Shooting with a truncated series for a quadratic-plus-sextic potential in three dimensions

(a) A particle in three dimensions has H = −∇² + V with V = r⁶ + r²/4 (ħ²/2m = 1). E₀ is its lowest energy with angular momentum ℓ = 3. Enclose E₀ with a few terms of a Taylor series.
(b) As in (a), with V = r⁶ + r².
(c) As in (a), with V = r⁶ + 4r².

(a) Writing ψ = r³Yf(r), with Y a spherical harmonic, makes f a radial function in 9 dimensions, with ∇²f = f″ + 8f′/r and weight r⁸.

Solve (H − E)Pφ = 0 by a series P = Σcₙrⁿ with c₀ = 1, and cut it off, leaving (H − E)Pφ = Rφ. If P > 0 and R ≥ 0, Barta's inequality gives E₀ ≥ E. If R ≤ 0 up to a first zero of P, then Pφ cut off there is a trial state, and E₀ ≤ E.

With E = 18 and φ = e^(−2r²), n(n + 7)cₙ = (8n + 2)cₙ₋₂ − (63/4)cₙ₋₄ + cₙ₋₈. So c₂ = 18/18 = 1 and c₄ = (34 − 63/4)/44 = 73/176. Stopping there,
  P = 73r⁴/176 + r² + 1 > 0
  R = 73r¹⁰/176 + r⁸ − 3895r⁶/704 + 439r⁴/88 = r⁴(r² − 3/2)²(73r²/176 + 24/11) + r⁸/16 + 7r⁶/88 + 7r⁴/88 ≥ 0
so E₀ ≥ 18.

With E = 21 and φ = e^(−5r²/4), n(n + 7)cₙ = (5n − 17/2)cₙ₋₂ − 6cₙ₋₄ + cₙ₋₈. So c₂ = (3/2)/18 = 1/12 and c₄ = (23/24 − 6)/44 = −11/96. Stopping there,
  P(2) = 1 + 1/3 − 11/6 < 0
  −R = 11r¹⁰/96 − r⁸/12 − 27r⁶/16 + 569r⁴/192 = r⁴(r² − 5/2)²(11r²/96 + 3847/8448) + (289/8448)r⁴(r² − 63/34)² ≥ 0 up to r = 2
so E₀ ≤ 21.

So 18.0 ≤ E₀ ≤ 21.0, a gap of 16% of the height above the bottom of the well. Numerically (uncertified) E₀ ≈ 19.27. On the same scale the lower bound misses it by 6.6%, and the upper by 9.0%.

(b) With E = 19 and φ = e^(−2r²), n(n + 7)cₙ = (8n + 1)cₙ₋₂ − 15cₙ₋₄ + cₙ₋₈. So c₂ = 17/18 and c₄ = (187/6 − 15)/44 = 97/264. Stopping there,
  P = 97r⁴/264 + 17r²/18 + 1 > 0
  R = 97r¹⁰/264 + 17r⁸/18 − 397r⁶/88 + 1013r⁴/264 = r⁴(r² − 3/2)²(97r²/264 + 1225/792) + (1/2)r⁴(r² − 3/4)² + 5r⁶/96 + 5r⁴/66 ≥ 0
so E₀ ≥ 19.

With E = 22 and φ = e^(−5r²/4), n(n + 7)cₙ = (5n − 19/2)cₙ₋₂ − (21/4)cₙ₋₄ + cₙ₋₈. So c₂ = (1/2)/18 = 1/36 and c₄ = (7/24 − 21/4)/44 = −119/1056. Stopping there,
  P(2) = 1 + 1/9 − 119/66 < 0
  −R = 119r¹⁰/1056 − r⁸/36 − 2241r⁶/1408 + 1729r⁴/704 = r⁴(r² − 9/4)²(119r²/1056 + 3037/6336) + r⁴(331/11264 − 29r²/5632) ≥ 0 up to r = 2
so E₀ ≤ 22.

So 19.0 ≤ E₀ ≤ 22.0, a gap of 15% of the height above the bottom of the well. Numerically (uncertified) E₀ ≈ 20.34. On the same scale the lower bound misses it by 6.6%, and the upper by 8.2%.

(c) With E = 47/2 and φ = e^(−9r²/4), n(n + 7)cₙ = (9n − 1)cₙ₋₂ − (65/4)cₙ₋₄ + cₙ₋₈. So c₂ = 17/18 and c₄ = (595/18 − 65/4)/44 = 55/144. Stopping there,
  P = 55r⁴/144 + 17r²/18 + 1 > 0
  R = 55r¹⁰/144 + 17r⁸/18 − 2999r⁶/576 + 235r⁴/48 = r⁴(r² − 3/2)²(55r²/144 + 301/144) + 59r⁶/288 + 37r⁴/192 ≥ 0
so E₀ ≥ 47/2 = 23.5.

With E = 25 and φ = e^(−7r²/4), n(n + 7)cₙ = (7n − 15/2)cₙ₋₂ − (33/4)cₙ₋₄ + cₙ₋₈. So c₂ = (13/2)/18 = 13/36, c₄ = (533/72 − 33/4)/44 = −61/3168 and c₆ = (−1403/2112 − 143/48)/78 = −855/18304. Stopping there,
  P(2) = 1 + 13/9 − 61/198 − 855/286 < 0
  −R = 855r¹²/18304 + 61r¹⁰/3168 − 44717r⁸/59904 + 121535r⁶/109824 = (855/18304)r⁸(r² − 2)² + (1061/5148)r⁶(r² − 9/4)² + r⁶(6947/109824 − 3871r²/658944) ≥ 0 up to r = 2
so E₀ ≤ 25.

So 23.50 ≤ E₀ ≤ 25.00, a gap of 6.1% of the height above the bottom of the well. Numerically (uncertified) E₀ ≈ 24.413. On the same scale the lower bound misses it by 3.7%, and the upper by 2.4%.